Lower bounds from smaller clusters, for charges (+4, −1, −1, −2) of masses (5, 5, 1, 1)

Four point charges move in continuous three-dimensional space, with H = Σ pᵢ²/2mᵢ + Σᵢ<ⱼ qᵢqⱼ/rᵢⱼ and ħ = 1. Particles 1 to 4 have charges +4, −1, −1, −2 and masses 5, 5, 1, 1. E is the bottom of the spectrum, at zero total momentum. Labels such as 12 name groups of particles. Bound E by splitting H.

Bounds are rounded outwards (lower ones down, upper ones up). Gaps, and percentages of them, come from the printed numbers.

If H is split into pieces, E is at least the sum of their ground energies. An attraction −g/r with kinetic energy νk²/2, where the momentum k is conjugate to the separation, has the ground energy −g²/(2ν). An isolated pair has ν = 1/mᵢ + 1/mⱼ:
attracting pairs | g | ν | energy alone
12 | 4 | 0.4 | −20
13 | 4 | 1.2 | −20/3
14 | 8 | 1.2 | −80/3

Drop the repulsions (23, 24, 34) and divide each particle's kinetic energy equally among its attractions. Rounded down, the pairs get ν₁₂ = 4/15; ν₁₃ = ν₁₄ = 16/15, so E ≥ −½[16/(4/15) + 16/(16/15) + 64/(16/15)] = −67.50. Better, particle 1 gives all to 12. Then ν₁₂ = 0.4; ν₁₃ = ν₁₄ = 1, and E ≥ −½[16/0.4 + 16/1 + 64/1] = −60.00.

At zero total momentum p₁ can be eliminated, and any combination Σcₙpₙ with cⱼ − cᵢ = 1 (and c₁ = 0) is conjugate to the separation of i and j. A semidefinite program picks
k₁₂ = p₂ + 0.36p₃ + 0.222p₄, ν₁₂ = 0.386
k₁₃ = 0.042p₂ + p₃ + 0.031p₄, ν₁₃ = 1.133
k₁₄ = 0.096p₂ + 0.114p₃ + p₄, ν₁₄ = 1.178
To three decimals, Σνk² is 0.399p₂² + 1.198p₃² + 1.198p₄² + 0.399p₂·p₃ + 0.401p₂·p₄ + 0.401p₃·p₄, and twice the kinetic energy is 0.4p₂² + 1.2p₃² + 1.2p₄² + 0.4p₂·p₃ + 0.4p₂·p₄ + 0.4p₃·p₄. Unrounded, the latter minus the former is positive semidefinite. So E ≥ −½[16/0.386 + 16/1.133 + 64/1.178] ≥ −54.96.

A triple can also keep part of a repulsion. Each takes a positive part of the kinetic form, which fixes its three ν (rounded here, with their shares of the isolated values; the rest of each is spent in triples that lack that pair). Its energy is at least inf (hφ)/φ for its Hamiltonian h and any φ > 0 (Barta). Here log φ is a polynomial of 255 terms in compactified distances, and Bernstein expansions verify the infimum. With optimized shares:
123: potential −0.56/r₁₂ − 1.24/r₁₃ + 1/r₂₃, with ν₁₂ = 0.05891 (15%), ν₁₃ = 0.29057 (24%), ν₂₃ = 0.24695 (21%). Its pair 12 alone would have −2.662, and the triple is above −2.819.
124: potential −3.44/r₁₂ − 6.24/r₁₄ + 2/r₂₄, with ν₁₂ = 0.3404 (85%), ν₁₄ = 0.9101 (76%), ν₂₄ = 0.8894 (74%). Its pair 14 alone would have −21.39, and the triple is above −29.807.
134: potential −2.76/r₁₃ − 1.76/r₁₄ + 2/r₃₄, with ν₁₃ = 0.8552 (71%), ν₁₄ = 0.2893 (24%), ν₃₄ = 0.9156 (46%). Its pair 14 alone would have −5.354, and the triple is above −5.897.
So E ≥ −2.819 − 29.807 − 5.897 ≥ −38.53.

From above, 200 correlated Gaussians give E ≤ −38.28, in ball arithmetic. Relative to that energy:
pieces | E ≥ | gap | seconds
pairs, equal shares | −67.50 | 76% | –
pairs, tuned shares | −60.00 | 57% | –
pairs, mixed momenta | −54.96 | 44% | 0.05
triples | −38.53 | 0.65% | 53
Thus −38.53 ≤ E ≤ −38.28, from the row for triples. Triples close 99% of the gap that pairs leave.

The rest is uncertified. The triples' own trial energies add up to −38.41, so up to about 48% of their gap comes from bounding them, and the rest from the splitting. With the repulsions dropped, the best triples would give about −54.7. In the Gaussian state the repulsion is 1.21 (23), 8.74 (24) and 2.26 (34), or 73% of the pairs' gap of 16.68. Each triple's mean in that state exceeds its bound. The last column is the loss, relative to |E|, of the best splitting without that triple and its copies.
triple | mean | excess, over all copies | loss without it
123 | −2.766 | 0.053 | 4.6%
124 | −29.721 | 0.086 | 26%
134 | −5.798 | 0.099 | 9.3%

The relaxations' optimal ⟨1/r⟩, beside the Gaussian state's:
pairs | coupling | pairs' optimum | triples' optimum | Gaussians
12 | −4 | 10.4 | 9.2 | 9.26
13 | −4 | 3.53 | 1.4 | 1.25
14 | −8 | 6.79 | 5.8 | 5.84
23 | +1 | dropped | 1.3 | 1.21
24 | +2 | dropped | 4.3 | 4.37
34 | +2 | dropped | 1.2 | 1.13